Building Bazley's bound for ¹A′, ³A′ and ³A″ in BeHeH⁵⁺ (isosceles triangle with apex angle 90°, R = 2 bohr)

Two electrons move in the continuum around fixed nuclei: Be and He are each a distance R from H, at an angle of 90°, where R = 2. In atomic units Ĥ = h₁ + h₂ + 1/r₁₂, with h = −∇²/2 − 4/r_Be − 1/r_H − 2/r_He. Energies omit the nuclear repulsion, 2/2 + 4/2 + 8/2.8284 ≈ 5.828. The point group is Cs, with Be at (1.03, 0, 0), H at (−0.63, −1.11, 0) and He at (−1.74, 0.55, 0). In each of the sectors ¹A′ (totally symmetric), ³A′ and ³A″ (transforming like z), the levels are E₀ ≤ E₁ ≤ …, with each multiplet counted once. Which configurations carry the lower bound on E₀?

Bounds are rounded outwards (lower ones down, upper ones up). Gaps and percentages come from the printed numbers.

The states of h below −1.39 are counted by the eigenvalues above 1 of its Birman–Schwinger kernel. Expanding that in 1950 Sturmians, with a bound on the rest, shows that eigenvalue number 22 is at most 0.978, so there are only 21: 15×a′ + 6×a″. Gaussian orbitals |i⟩ approximate those, and 6×a′ + a″ more, marked °, allow for correlation. Bounds on their residuals prove h ≥ Σ eᵢ|i⟩⟨i| − 1.39(1 − P), where P projects on all 28. These are the main ones used below, with their radius about the centre of charge, their mean inverse distance from each kind of centre (which shows where they sit) and their e:

orbital | √⟨r²⟩ | ⟨1/r_Be⟩ | ⟨1/r_H⟩ | ⟨1/r_He⟩ | e
1a′ | 1.11 | 4.01 | 0.50 | 0.35 | −9.233
2a′ | 1.69 | 0.49 | 0.67 | 1.57 | −4.079
3a′ | 1.51 | 0.78 | 0.86 | 0.94 | −3.566
4a′ | 1.53 | 0.98 | 0.51 | 0.46 | −3.204
1a″ | 1.6 | 1.00 | 0.50 | 0.37 | −3.175
5a′ | 2.1 | 1.05 | 0.38 | 0.29 | −2.941
6a′ | 1.8 | 0.68 | 1.01 | 0.52 | −2.616
2a″ | 2.1 | 0.51 | 0.53 | 0.57 | −2.289
7a′ | 2.3 | 0.50 | 0.57 | 0.50 | −2.051
4a″ | 3.0 | 0.49 | 0.34 | 0.28 | −1.703
5a″ | 2.7 | 0.45 | 0.39 | 0.49 | −1.616
13a′ | 3.6 | 0.50 | 0.27 | 0.22 | −1.556
7a″° | 1.8 | 1.83 | 0.45 | 0.34 | −0.937
18a′° | 2.0 | 1.30 | 0.78 | 1.62 | −0.688
20a′° | 2.1 | 1.67 | 0.57 | 1.18 | −0.088
21a′° | 2.0 | 2.67 | 0.46 | 1.30 | 0.038

Without repulsion a configuration has its bare energy, the sum of its e. A state with an electron outside P is only known to lie above −9.233 − 1.39 = −10.623, a ceiling on every bound from these orbitals. Bazley's projection restores part of the repulsion: by Cauchy–Schwarz, 1/r₁₂ is at least the operator that is (Q r₁₂ Q)⁻¹ on a set Q of configurations and 0 elsewhere, so that replacement lowers every level. A bound is set either by an eigenvalue of the matrix inside Q or by something left outside. Q starts from the lowest configuration. Each later step adds the lowest one outside if that holds the bound down, and otherwise the one that gains most at that step. The first few give a certificate: with their bare energies D on a diagonal and a rounded matrix M ≥ Q r₁₂ Q, completing squares in D + M⁻¹ − x leaves as many negative ones as there are eigenvalues below x. That is done with the exact M⁻¹ and shown rounded, without terms under 0.0005, and rounding M and x can leave it a little below the table's row for the same configurations. The conclusions use each table's last row, and not these short certificates.

¹A′ has 21·22/2 (a′⊗a′) + 7·8/2 (a″⊗a″) = 259 configurations. From above, 128 correlated Gaussians give −16.0758, which leaves 2.3902 to recover from bare (1a′)².

added to Q | its bare energy | bound set by | E₀ ≥ | recovered
(1a′)² | −9.233 − 9.233 = −18.466 | Q's matrix | −16.635 | 76.6%
1a′ 5a′ | −9.233 − 2.941 = −12.174 | Q's matrix | −16.602 | 78.0%
1a′ 21a′° | −9.233 + 0.038 = −9.195 | Q's matrix | −16.577 | 79.0%
1a′ 20a′° | −9.233 − 0.088 = −9.321 | Q's matrix | −16.553 | 80.0%
1a′ 13a′ | −9.233 − 1.556 = −10.789 | Q's matrix | −16.521 | 81.4%
1a′ 18a′° | −9.233 − 0.688 = −9.921 | Q's matrix | −16.508 | 81.9%
1a′ 3a′ | −9.233 − 3.566 = −12.799 | Q's matrix | −16.495 | 82.5%
all 259 |  | Q's matrix | −16.340 | 88.9%

For the first three, with x = −16.581:

rows of M | rows of M⁻¹, to four decimals | diagonal of D + M⁻¹ − x
0.547  −0.123  −0.101 | 1.8946  0.1871  0.1319 | 0.0096
−0.123  1.374  −0.182 | 0.1871  0.7567  0.0916 | 5.1637
−0.101  −0.182  1.709 | 0.1319  0.0916  0.6027 | 7.9887

The quadratic form is about 7.989(v₃ + 0.017v₁ + 0.011v₂)² + 5.163(v₂ + 0.036v₁)² + 0.0007v₁². Outside Q nothing is below 1a′ 2a′ at −13.312, so E₀ ≥ −16.581, against the table's −16.577.

³A′ has 21·20/2 (a′⊗a′) + 7·6/2 (a″⊗a″) = 231 configurations. From above, 256 correlated Gaussians give −12.8444, which leaves 0.4676 to recover from bare 1a′ 2a′.

added to Q | its bare energy | bound set by | E₀ ≥ | recovered
1a′ 2a′ | −9.233 − 4.079 = −13.312 | Q's matrix | −12.906 | 86.8%
1a′ 3a′ | −9.233 − 3.566 = −12.799 | Q's matrix | −12.902 | 87.7%
1a′ 4a′ | −9.233 − 3.204 = −12.437 | Q's matrix | −12.899 | 88.3%
1a′ 7a′ | −9.233 − 2.051 = −11.284 | Q's matrix | −12.897 | 88.8%
1a′ 6a′ | −9.233 − 2.616 = −11.849 | Q's matrix | −12.896 | 89.0%
2a′ 5a′ | −4.079 − 2.941 = −7.020 | Q's matrix | −12.896 | 89.0%
2a′ 20a′° | −4.079 − 0.088 = −4.167 | Q's matrix | −12.895 | 89.2%
all 231 |  | Q's matrix | −12.890 | 90.2%

For the first three, with x = −12.9:

rows of M | rows of M⁻¹, to four decimals | diagonal of D + M⁻¹ − x
2.461  −0.553  −0.233 | 0.4409  0.1263  0.0651 | 0.0289
−0.553  1.884  0.090 | 0.1263  0.5686  −0.0155 | 0.6696
−0.233  0.090  1.404 | 0.0651  −0.0155  0.7240 | 1.1870

The quadratic form is about 1.187(v₃ + 0.055v₁ − 0.013v₂)² + 0.669(v₂ + 0.190v₁)² + 0.0012v₁². Outside Q nothing is below 1a′ 5a′ at −12.174, so E₀ ≥ −12.9, against the table's −12.899.

³A″ has 21·7 (a′⊗a″) = 147 configurations. From above, 256 correlated Gaussians give −11.5606, which leaves 0.8474 to recover from bare 1a′ 1a″.

added to Q | its bare energy | bound set by | E₀ ≥ | recovered
1a′ 1a″ | −9.233 − 3.175 = −12.408 | Q's matrix | −11.663 | 87.9%
1a′ 4a″ | −9.233 − 1.703 = −10.936 | Q's matrix | −11.651 | 89.3%
1a′ 7a″° | −9.233 − 0.937 = −10.170 | Q's matrix | −11.635 | 91.2%
1a′ 2a″ | −9.233 − 2.289 = −11.522 | Q's matrix | −11.630 | 91.8%
1a′ 5a″ | −9.233 − 1.616 = −10.849 | Q's matrix | −11.626 | 92.3%
1a″ 5a′ | −3.175 − 2.941 = −6.116 | Q's matrix | −11.622 | 92.8%
5a′ 7a″° | −2.941 − 0.937 = −3.878 | Q's matrix | −11.621 | 92.9%
all 147 |  | Q's matrix | −11.605 | 94.8%

For the first three, with x = −11.637:

rows of M | rows of M⁻¹, to four decimals | diagonal of D + M⁻¹ − x
1.343  −0.300  −0.186 | 0.7945  0.1219  0.1637 | 0.0235
−0.300  2.636  −0.506 | 0.1219  0.4292  0.1875 | 1.1302
−0.186  −0.506  1.279 | 0.1637  0.1875  0.8799 | 2.3469

The quadratic form is about 2.347(v₃ + 0.070v₁ + 0.080v₂)² + 1.115(v₂ + 0.098v₁)² + 0.0015v₁². Outside Q nothing is below 1a′ 2a″ at −11.522, so E₀ ≥ −11.637, against the table's −11.635.

Taking out of the full Q every configuration with an orbital of one symmetry lowers the bounds by:

orbitals | ¹A′ | ³A′ | ³A″
a′ | 2.126 (to bare (1a′)²) | 0.422 (to bare 1a′ 2a′) | 0.803 (to bare 1a′ 1a″)
a″ | 0.023 | under 0.001 | 0.803 (to bare 1a′ 1a″)

The full bounds took 13 s. In the vector that attains each (uncertified), the slack comes from the projected repulsion and from replacing h by e. Those two parts reach from the unrounded bound up to that vector's own true energy, and so need not add up to the gap to the Gaussians' upper bound. That gap is also given relative to the ionization energy (the ion's ground energy, from a separate trial function, less this level's upper bound: −9.209 + 16.075 = 6.866 for ¹A′, −9.209 + 12.844 = 3.635 for ³A′, −9.209 + 11.560 = 2.351 for ³A″).

sector | leading weights | true − projected repulsion | ⟨h₁ + h₂⟩ − bare | gap
¹A′ | (1a′)² 0.989, 1a′ 5a′ 0.0031, 1a′ 3a′ 0.0017 | 2.2752 − 2.0458 = 0.2294 | 0.0587 | 0.2642 (3.8%)
³A′ | 1a′ 2a′ 0.955, 1a′ 3a′ 0.040, 1a′ 4a′ 0.0031 | 0.3989 − 0.3975 = 0.0014 | 0.0450 | 0.0456 (1.3%)
³A″ | 1a′ 1a″ 0.931, 1a′ 2a″ 0.051, 1a′ 4a″ 0.010 | 0.7445 − 0.7264 = 0.0181 | 0.0398 | 0.0444 (1.9%)